Classical Heisenberg spins on the three-layer fcc(111) film, with J₁, J₁′, J₁″, J₂ and J₃″

The infinite three-layer fcc(111) film consists of the integer points (x, y, z) with x − y ≡ z mod 3 and z = 0, 2 (type A) or 1 (type B), with metric R² = x² + xy + y² + 2z². Each site has a classical unit vector S in three dimensions, and H = Σ J Sᵢ·Sⱼ, counting each pair once, with couplings labelled by symmetry class.

class | R² | example | pairs per site
1 | 3 | (0,0,0) to (1,1,0), A–A | 2
1′ | 3 | (0,0,0) to (1,0,1), A–B | 2
1″ | 3 | (1,0,1) to (0,2,1), B–B | 1
2 | 6 | (0,0,0) to (0,2,1), A–B | 2
3″ | 9 | (0,0,0) to (0,1,2), A–A, Δz = ±2 | 1

Bound the ground-state energy per site, E₀, for (J₁, J₁′, J₁″, J₂, J₃″) = (20, 21, 16, 10, 2), (5, 5, 1, −2, 1), (4, 1, 1, 3, 2) and (10, 7, 1, 3, −3).

Decimal bounds are rounded outwards (lower ones down, upper ones up). Gaps come from the printed bounds.

The Luttinger–Tisza method relaxes |S| = 1 on every site to ⟨|S|²⟩ = 1 on average. The energy is then a quadratic form in Fourier modes, so E₀ ≥ min λ(k), where λ is the lowest eigenvalue of Λ = ½ Σ J e^(ik·r), summed over the separations r from one sublattice to another. Here k·r = ux + vy, and the sublattices are those of (0,0,0), (0,1,2) and (1,0,1). The nonzero upper entries are
Λ₁₁ = Λ₂₂ = J₁(cos(2u−v) + cos(u+v) + cos(u−2v))
Λ₁₂ = (1/2)J₃″(e^(i(u−v)) + e^(iv) + e^(−iu))
Λ₁₃ = (1/2)J₁′(e^(iu) + e^(−iv) + e^(i(−u+v))) + (1/2)J₂(e^(i(2u−2v)) + e^(2iv) + e^(−2iu))
Λ₂₃ = (1/2)J₁′(e^(i(u−v)) + e^(iv) + e^(−iu)) + (1/2)J₂(e^(2iu) + e^(−2iv) + e^(i(−2u+2v)))
Λ₃₃ = J₁″(cos(2u−v) + cos(u+v) + cos(u−2v))

Symmetric points of the zone, with some exact eigenvalues, are:
k₁ = (0°, 0°): (6J₁ − 3J₃″)/2, and two more
k₂ = (120°, 0°): −3J₁″/2, −3J₁/2 (×2)
k₃ = (120°, 60°): (J₃″ − 2J₁)/2, and two more

For (20, 21, 16, 10, 2), in terms of each class's mean C = ⟨Sᵢ·Sⱼ⟩, the energy per site is E = 40C₁ + 42C₁′ + 16C₁″ + 20C₂ + 2C₃″ ≥ −120. A squared sum of the spins a, b, c, … of a cluster is never negative, and averaging it over the cluster's symmetry images constrains these means. Brackets give the classes of its pairs. Elaborate squares can do better than simple ones, but are listed only where they match the best bound from λ.
On the equilateral triangle a (2,−1,0), b (0,0,0), c (1,1,0) [all pairs in class 1], ⟨|a + b + c|²⟩ = 3 + 6C₁, so L₁ = 1 + 2C₁ ≥ 0.
On the regular tetrahedron a (2,−1,0), b (0,0,0), c (1,1,0), d (1,0,1) [ab, ac, bc in class 1; ad, bd, cd in 1′], ⟨|a + b + c + d|²⟩ = 4 + 6C₁ + 6C₁′, so L₂ = 2 + 3C₁ + 3C₁′ ≥ 0.
On the regular octahedron a (0,0,0), b (1,1,0), c (−1,2,0), d (1,0,1), e (−1,1,1), f (0,2,1) [ab, ac, bc in 1; ad, ae, bd, bf, ce, cf in 1′; de, df, ef in 1″; af, be, cd in 2], ⟨|a + b + c + d + e + f|²⟩ = 6 + 6C₁ + 12C₁′ + 6C₁″ + 6C₂, so L₃ = 1 + C₁ + 2C₁′ + C₁″ + C₂ ≥ 0.
On the tetrahedron a (0,0,0), b (1,1,0), c (−1,2,0), d (1,0,1) [ab, ac, bc in 1; ad, bd in 1′; cd in 2], ⟨|a + b + c + d|²⟩ = 4 + 6C₁ + 4C₁′ + 2C₂, so L₄ = 2 + 3C₁ + 2C₁′ + C₂ ≥ 0.
On a (0,0,0), b (1,1,0), c (−1,2,0), d (1,0,1), e (0,1,2) [ab, ac, bc in 1; ad, bd, de in 1′; cd in 2; ae, be, ce in 3″], L₅ = ⟨|a + b + c + d + e|²⟩ = 5 + 6C₁ + 6C₁′ + 2C₂ + 6C₃″ ≥ 0. So E + 275/9 = (16/3)L₁ + (4/9)L₂ + 16L₃ + (10/3)L₄ + (1/3)L₅ ≥ 0.
In floating point, λ = −10.6872, −30, −25.3374 at the symmetric points. The least found is −30.0251, at k = (120°, 1.7°). A grid of N steps along each reciprocal period misses at most B(2π/N)²/8, where B sums bounds on Λ's second derivatives in those phases. With B = 436/3, the grids N = 8, 64, 8192 (refined only where needed, in interval arithmetic) have the least λ = −28.8349, −30.0245, −30.02505, and so prove E₀ ≥ −40.1, −30.20, −30.0251, in 0.3 s. The eigenvector there would need |S|² in about the ratio 1 : 1 : 0.00002 on the sublattices.
Lyons and Kaplan fix ⟨|S|²⟩ on each type of site, so a shift of Λ’s diagonal that sums to zero costs unit spins nothing. Adding 201/100 on A and −201/50 on B lifts the least λ to −28.0279, at k = (120°, 1.3°). With B = 436/3, the grid N = 8192 has the least λ = −28.0279, and so proves E₀ ≥ −28.0280, in 0.1 s.
Coplanar spins at azimuth k·r + φ on the site at r (one φ for each sublattice), with k = (120°, 1.4°), φ = (0°, 120°, −120°), all at polar angle 90° (as whenever none is given), have C = (−0.499706, −0.014006, −0.499706, 0.028601, −0.014006) and E ≤ −28.0277. So −28.0280 ≤ E₀ ≤ −28.0277. Relative to the size of the upper bound, the gaps were 328% (bonds), 9.0% (squares), 7.1% (Luttinger–Tisza) and 0.0011% (Lyons–Kaplan, at the level of rounding).

For (5, 5, 1, −2, 1), E = 10C₁ + 10C₁′ + C₁″ − 4C₂ + C₃″ ≥ −26.
On the regular tetrahedron a (0,0,0), b (0,−1,1), c (1,0,1), d (−1,1,1) [ab, ac, ad in 1′; bc, bd, cd in 1″], ⟨|a + b + c + d|²⟩ = 4 + 6C₁′ + 6C₁″, so L₆ = 2 + 3C₁′ + 3C₁″ ≥ 0.
On the square a (0,0,0), b (1,1,0), c (−1,1,1), d (0,2,1) [ab in 1; ac, bd in 1′; cd in 1″; ad, bc in 2], ⟨|a + b − c − d|²⟩ = 4 + 2C₁ − 4C₁′ + 2C₁″ − 4C₂, so L₇ = 2 + C₁ − 2C₁′ + C₁″ − 2C₂ ≥ 0.
On the tetrahedron a (0,0,0), b (1,1,0), c (1,0,1), d (0,1,2) [ab in 1; ac, bc, cd in 1′; ad, bd in 3″], ⟨|a + b + c + d|²⟩ = 4 + 2C₁ + 6C₁′ + 4C₃″, so L₈ = 2 + C₁ + 3C₁′ + 2C₃″ ≥ 0. So E + 34/3 = 3L₂ + (1/6)L₆ + (1/2)L₇ + (1/2)L₈ + 3(1 − C₂) ≥ 0.
Here λ = 0.4730, −15/2, −11.3471 at the symmetric points. The least found is −11.3471, at k₃. That is weaker than the bound so far. The eigenvector at (120°, 60°) would need |S|² = (0.96, 0.96, 1.08) on the sublattices.
Adding −1/3 on A and 2/3 on B lifts the least λ to −34/3, at k₃.
Collinear spins with k = (180°, 0°), φ = (0°, 0°, 0°) have C = (−1/3, −1/3, −1/3, 1, −1/3) and E = −34/3. So E₀ = −34/3. The gaps were 129% (bonds) and 0 (squares).

For (4, 1, 1, 3, 2), E = 8C₁ + 2C₁′ + C₁″ + 6C₂ + 2C₃″ ≥ −19.
On the sites of L₂, ⟨|a + b + c − d|²⟩ = 4 + 6C₁ − 6C₁′, so L₉ = 2 + 3C₁ − 3C₁′ ≥ 0.
On the sites of L₅, ⟨|a + b + 2c + d + e|²⟩ = 8 + 10C₁ + 6C₁′ + 4C₂ + 8C₃″, so L₁₀ = 4 + 5C₁ + 3C₁′ + 2C₂ + 4C₃″ ≥ 0.
On a (0,0,0), b (−1,2,0), c (0,−1,1), d (−2,0,1), e (1,0,1), f (0,1,2) [ab in 1; ac, ae, ef in 1′; cd, ce in 1″; ad, be, cf in 2; bc, bd, df in a further class 3, with R² = 9; af, bf in 3″; de in a further class 3‴, with R² = 9], ⟨|a + b − c + d + e − f|²⟩ = 6 + 2C₁ − 2C₁′ − 4C₁″ + 6C₂ − 4C₃″ − 2C₃ + 2C₃‴, so 3 + C₁ − C₁′ − 2C₁″ + 3C₂ − 2C₃″ − C₃ + C₃‴ ≥ 0. On the octahedron a (2,−1,0), b (0,0,0), c (1,1,0), d (1,−1,2), e (2,0,2), f (0,1,2) [ab, ac, bc, de, df, ef in 1; ad, ae, bd, bf, ce, cf in 3″; af, be, cd in a further class 4′, with R² = 12], ⟨|d + e + f − a − b − c|²⟩ = 6 + 12C₁ − 12C₃″ − 6C₄′, so 1 + 2C₁ − 2C₃″ − C₄′ ≥ 0. On a (0,0,0), b (1,1,0), c (0,−1,1), d (−1,1,1), e (0,2,1), f (0,1,2) [ab in 1; ac, ad, be, df, ef in 1′; cd, de in 1″; ae, bd, cf in 2; bc in 3; af, bf in 3″; ce in 3‴], ⟨|a + b − 2c + d + e − 2f|²⟩ = 12 + 2C₁ − 8C₁′ − 2C₁″ + 12C₂ − 8C₃″ − 4C₃ − 4C₃‴, so 6 + C₁ − 4C₁′ − C₁″ + 6C₂ − 4C₃″ − 2C₃ − 2C₃‴ ≥ 0. On a (2,−1,0), b (0,0,0), c (1,1,0), d (0,−1,1), e (1,0,1), f (0,1,2) [ab, ac, bc in 1; ae, bd, be, ce, ef in 1′; de in 1″; ad, df in 2; cd in 3; bf, cf in 3″; af in 4′], ⟨|2a + b + c + 2d − e + f|²⟩ = 12 + 10C₁ − 6C₁′ − 4C₁″ + 12C₂ + 4C₃″ + 4C₃ + 4C₄′, so 6 + 5C₁ − 3C₁′ − 2C₁″ + 6C₂ + 2C₃″ + 2C₃ + 2C₄′ ≥ 0. Adding these four with weights 2, 4, 1 and 2 cancels C₃, C₃‴ and C₄′ and leaves L₁₁ = 28 + 21C₁ − 12C₁′ − 9C₁″ + 24C₂ − 12C₃″ ≥ 0. So E + 9 = (29/20)L₃ + (3/4)L₉ + (13/20)L₁₀ + (1/20)L₁₁ + (41/20)(1 + C₂) ≥ 0.
Here λ = −1.3923, −6, −9 at the symmetric points. The least found is −9, at k₃.
Collinear spins with k = (−60°, 60°), φ = (0°, 120°, 60°) have C = (−1/3, 1/3, −1/3, −1, −1/3) and E = −9. So E₀ = −9. The gaps were 111% (bonds) and 0 (squares).

For (10, 7, 1, 3, −3), E = 20C₁ + 14C₁′ + C₁″ + 6C₂ − 3C₃″ ≥ −44.
On a (0,0,0), b (1,1,0), c (−1,2,0), d (1,0,1), e (0,2,1) [ab, ac, bc in 1; ad, bd, be, ce in 1′; de in 1″; ae, cd in 2], L₁₂ = ⟨|a + b + c + d + e|²⟩ = 5 + 6C₁ + 8C₁′ + 2C₁″ + 4C₂ ≥ 0.
On the tetrahedron a (0,0,0), b (1,1,0), c (−1,2,0), d (0,1,2) [ab, ac, bc in 1; ad, bd, cd in 3″], ⟨|a + b + c − d|²⟩ = 4 + 6C₁ − 6C₃″, so L₁₃ = 2 + 3C₁ − 3C₃″ ≥ 0. So E + 83/6 = (2/3)L₂ + 4L₄ + (1/2)L₁₂ + L₁₃ ≥ 0.
Here λ = −9.7617, −15, −23/2 at the symmetric points. The least found is −15.1143, at k = (115.1°, 0°). That is weaker than the bound so far. The eigenvector there would need |S|² = (1.4998, 1.4998, 0.0004) on the sublattices.
Adding 47/20 on A and −47/10 on B lifts the least λ to −12.7765, at k₁. With B = 164/3, the grid N = 8192 has the least λ = −12.7765, and so proves E₀ ≥ −12.7766.
Coplanar spins with k = (102.8°, 0°), φ = (0°, 0°, 180°) have C = (−0.448310, −0.185634, −0.448310, 0.267888, 0.185634) and E ≤ −10.9629. Noncoplanar spins with k = (0°, −114.9°), φ = (0°, 0°, 180°) and polar angles (68.3°, 68.3°, 178.1°) have C = (−0.2913, −0.3712, 0.9984, −0.3666, 0.1822) and E ≤ −12.7706. So −12.7766 ≤ E₀ ≤ −12.7706. The gaps were 245% (bonds), 8.3% (squares) and 0.047% (Lyons–Kaplan).